13 repelling beads joined by 16 springs into two beads bridged by strands of 1, 3, 4, 4 and 4 springs

Classical beads a to m move in three dimensions. Each of the springs ab, ag, bc, cd, cf, cj, cm, de, dg, dh, dk, ef, hi, ij, kl, lm has the energy r²/2, and each of the 78 pairs of beads adds 1/r, r being their distance. Springs can cross. Enclose the lowest energy E₀.

Bounds are rounded outwards (lower ones down, upper ones up), the best c down, and energies in other dimensions up. Unless stated otherwise, gaps come from the printed bounds.

For any w > 0, 1/r ≥ m(w) − wr²/2 with m = (3/2)w^(1/3), and equality at w = 1/r³. Giving each pair a weight w leaves Σ m(w) plus a quadratic form in the positions, with the matrix Ω = L − L(w), where L is the springs' graph Laplacian and L(w) that of the weights. So Ω ⪰ 0 proves E₀ ≥ Σ m(w).

Equal weights. The degrees are 2, 2, 5, 5, 2, 2, 2, 2, 2, 2, 2, 2, 2, and det(λ − L) = λ(λ − 2)²(λ² − 4λ + 2)²(λ³ − 9λ² + 22λ − 13)(λ³ − 11λ² + 32λ − 25). Its lowest nonzero root, 0.5858, must cover the eigenvalue 13w of L(w), so w = 0.04506 (rounded down) and E₀ ≥ 41.63.

Paths. There are 16, 29, 30, 3 pairs at graph distances D = 1, 2, 3, 4. Try w = c/D³. By Cauchy–Schwarz a pair's r² is at most D times the sum of r² along a shortest path, so it loads each spring there by c/D², shared equally among such paths. The loads, divided by c, are
cd: 1 + 7/4 + 9/9 = 3.75
bc cj cm dg dh dk: 1 + 5/4 + 8/9 + 1/16 = 3.2014
cf de: 1 + 4/4 + 6/9 = 2.6667
ab ag hi ij kl lm: 1 + 2/4 + 3/9 + 1/16 = 1.8958
ef: 1 + 1/4 + 3/9 = 1.5833
Loads up to 1 keep Ω ⪰ 0, so c ≈ 0.2667. The unrounded c gives m ≈ 0.9655, 0.4827, 0.3218, 0.2414 and E₀ ≥ 39.82. Testing Ω directly allows c = 0.4409, for 47.09.

Free weights. E is convex in the Gram matrix of the beads, so its minimum in 12 dimensions is easy to find, and its unrounded distances give the best w, here rounded down.
pairs | D | r | w | m | r in 3D
ab ag hi ij kl lm | 1 | 1.267 | 0.492 | 1.1842 | 1.27–1.28
bc cj cm dg dh dk | 1 | 1.623 | 0.234 | 0.9243 | 1.62–1.64
cd | 1 | 1.506 | 0.293 | 0.9963 | 1.51
cf de | 1 | 1.462 | 0.319 | 1.0249 | 1.45
ef | 1 | 1.177 | 0.612 | 1.2735 | 1.19
ac ad ci cl di dl | 2 | 2.552 | 0.0601 | 0.5876 | 2.55–2.57
bd cg ch ck dj dm | 2 | 2.349 | 0.0771 | 0.6384 | 2.35–2.37
bf eg eh ek fj fm | 2 | 2.477 | 0.0658 | 0.6056 | 2.11–3.07
bg hj km | 2 | 1.915 | 0.142 | 0.7826 | 1.92–1.94
bj bm gh gk hk jm | 2 | 2.679 | 0.052 | 0.5599 | 2.38–3.24
ce df | 2 | 1.978 | 0.129 | 0.7579 | 1.97
ae af ei el fi fl | 3 | 3.218 | 0.03 | 0.4661 | 2.80–3.92
ah aj ak am bi bl gi gl hl ik im jl | 3 | 3.533 | 0.0226 | 0.4241 | 3.19–4.19
be ej em fg fh fk | 3 | 2.897 | 0.0411 | 0.5177 | 2.60–3.42
bh bk gj gm hm jk | 3 | 3.293 | 0.028 | 0.4555 | 3.06–3.78
ai al il | 4 | 4.061 | 0.0149 | 0.3691 | 3.61–4.90
Ω has the diagonal 0.716, 0.743, 3.145, 3.145, 0.529, 0.529, 0.743, 0.743, 0.716, 0.743, 0.743, 0.716, 0.743, and exact elimination finds only the positive pivots 0.716, 0.382, 1.77, 2.97, 0.348, 0.02, 0.005, 0.348, 0.150, 0.004, 0.006, 0.006. So E₀ ≥ 50.01. Weights of 14 digits (0.01 s) give 50.03, and with the best of 150 descents in 3D,
50.03 ≤ E₀ ≤ 50.49.

Relative to the upper bound, the gap is 18% with equal weights, 21% with paths, 6.7% with the best c and 0.91% with free weights. The relaxed optimum spans 4 dimensions (numerically), with Σx² = 15.4, 15.4, 7.33, 6.52 along its principal axes. The trial has Σx² = 22.5, 15.2, 7.45. Of the gap, from unrounded values, under 0.1% is the quadratic form Ω, and the tangents lose over 99.9%, led by the rows of bf (25.8%), ah (18.6%) and bj (16.2%). The best energies found in 1D (73.94) and in 2D (52.87) obey the same bound.